Counting the levels of FBe¹²⁺ under −2 at R = 4

An electron in ℝ³ has H = −½Δ − 9/r_A − 4/r_B in atomic units, with A and B fixed 4 apart. How many states, not counting spin, lie below E = −2?

Intervals for energies are rounded outwards (lower ends down, upper ends up). The percentage comes from the printed numbers.

The united atom, of charge 13, has n < 13/2 there, or 1 + 4 + 9 + 16 + 25 + 36 = 91 states. The classical phase space holds 75.7. None of this is a proof.

With ξ = (r_A+r_B)/4, η = (r_B−r_A)/4 and axial angular momentum ±m, 2r_Ar_B(H + 2) splits into
X = −∂(ξ²−1)∂ + m²/(ξ²−1) + 16(ξ²−1) − 52ξ and Y = −∂(1−η²)∂ + m²/(1−η²) + 16(1−η²) − 20η.
Its positive prefactor keeps the number of negative directions, so each pair of eigenvalues with αᵢ + βⱼ < 0 is one level under −2, whose united-atom name has l = j+m and n = i+l+1. On Laguerre and Legendre series X and Y are diagonal plus squares. Dropping all squares gives αᵢ ≥ 8(2i+m+1) − m²/4 − 87.75 and βⱼ ≥ l(l+1) − 20. Keeping the squares among the first N and L coefficients raises these floors, and setting the other coefficients to zero gives ceilings. That brackets the number of levels at each m:
N | L | m=0 | m=1 | m=2 | m=3 | m=4 | m≥5 | states | time
0 | 0 | 0–46 | 0–36 | 0–25 | 0–18 | 0–10 | 0–9 | 0–242 | 1 ms
2 | 3 | 6–39 | 6–31 | 5–22 | 3–13 | 1–6 | 0–1 | 36–185 | 20 ms
3 | 5 | 14–35 | 11–24 | 8–11 | 4–5 | 2 | 0 | 64–119 | 20 ms
4 | 7 | 18–26 | 12–16 | 8–9 | 4 | 2 | 0 | 70–88 | 20 ms
5 | 9 | 21–22 | 13 | 8 | 4 | 2 | 0 | 75–76 | 30 ms
6 | 12 | 21 | 13 | 8 | 4 | 2 | 0 | 75 | 40 ms

Here are the eigenvalues, each certified to a unit in its last place, and the last β with which each α has a negative sum. All of them grow with m, so the first empty m ends the list.
m = 0: α = −53.8, −44.9, −31.7, −14.8, 5.1, 27.6, …; β = −10.6, 6.6, 19.3, 23.8, 30.4, 39.7, 51.2, 64.9, …. −53.8 pairs up to 51.2 (1sσ to 7iσ); −44.9 pairs up to 39.7 (2sσ to 7hσ); −31.7 pairs up to 30.4 (3sσ to 7gσ); −14.8 pairs up to 6.6 (4sσ, 5pσ); 5.1 pairs up to −10.6 (5sσ).
m = 1: α = −51.92, −39.68, −24.24, −5.68, 15.60, …; β = −1.10, 14.25, 24.27, 30.63, 39.82, 51.35, 65.03, …. −51.92 pairs up to 51.35 (2pπ to 7iπ); −39.68 pairs up to 30.63 (3pπ to 6gπ); −24.24 pairs up to 14.25 (4pπ, 5dπ); −5.68 pairs up to −1.10 (5pπ).
m = 2: α = −49.1, −34.4, −17.0, 3.2, …; β = 8.7, 22.2, 31.3, 40.3, 51.7, …. −49.1 pairs up to 40.3 (3dδ to 6hδ); −34.4 pairs up to 31.3 (4dδ to 6gδ); −17.0 pairs up to 8.7 (5dδ).
m = 3: α = −45.7, −29.0, −9.8, …; β = 18.8, 31.0, 41.0, 52.3, …. −45.7 pairs up to 41.0 (4fφ to 6hφ); −29.0 pairs up to 18.8 (5fφ).
m = 4: α = −42.0, −23.4, …; β = 29.6, 41.5, 53.1, …. −42.0 pairs up to 41.5 (5gγ, 6hγ).
m = 5: α = −37.9, …; β = 41.4, …. No sum is negative.
That makes exactly 21 + 2×(13 + 8 + 4 + 2) = 75 states.

The last level in is 6hγ, in [−2.0160, −2.0159], and the first out is 6fπ, in [−1.9989, −1.9988]. Phase space was 0.93% too high.

At R = 8, X's last terms become 64(ξ²−1) − 104ξ, and Y's 64(1−η²) − 40η.
m = 0: α = −94.8, −72.1, −44.0, −11.8, 23.9, …; β = −22.6, 10.5, 39.4, 51.9, 62.6, 71.0, 80.4, 92.9, 107.9, …. −94.8 pairs up to 92.9 (1sσ to 8kσ); −72.1 pairs up to 71.0 (2sσ to 7hσ); −44.0 pairs up to 39.4 (3sσ to 5dσ); −11.8 pairs up to 10.5 (4sσ, 5pσ).
m = 1: α = −84.96, −59.23, −28.94, 5.11, …; β = −5.05, 26.10, 52.52, 63.22, 71.67, 80.95, 93.28, …. −84.96 pairs up to 80.95 (2pπ to 7iπ); −59.23 pairs up to 52.52 (3pπ to 5fπ); −28.94 pairs up to 26.10 (4pπ, 5dπ).
m = 2: α = −74.6, −46.2, −13.9, 22.0, …; β = 12.6, 41.7, 65.2, 73.8, 82.5, …. −74.6 pairs up to 73.8 (3dδ to 6hδ); −46.2 pairs up to 41.7 (4dδ, 5fδ); −13.9 pairs up to 12.6 (5dδ).
m = 3: α = −63.8, −33.2, 1.2, …; β = 30.3, 57.2, 77.3, …. −63.8 pairs up to 57.2 (4fφ, 5gφ); −33.2 pairs up to 30.3 (5fφ).
m = 4: α = −52.8, −20.0, …; β = 48.3, 72.9, …. −52.8 pairs up to 48.3 (5gγ).
m = 5: α = −41.5, …; β = 66.4, …. No sum is negative.
That makes exactly 19 + 2×(11 + 7 + 3 + 1) = 63 states. From R = 4, the list gains 8kσ but loses 5pπ, 5sσ, 6hγ, 6hφ, 6gδ, 6gπ, 6fσ and 7gσ.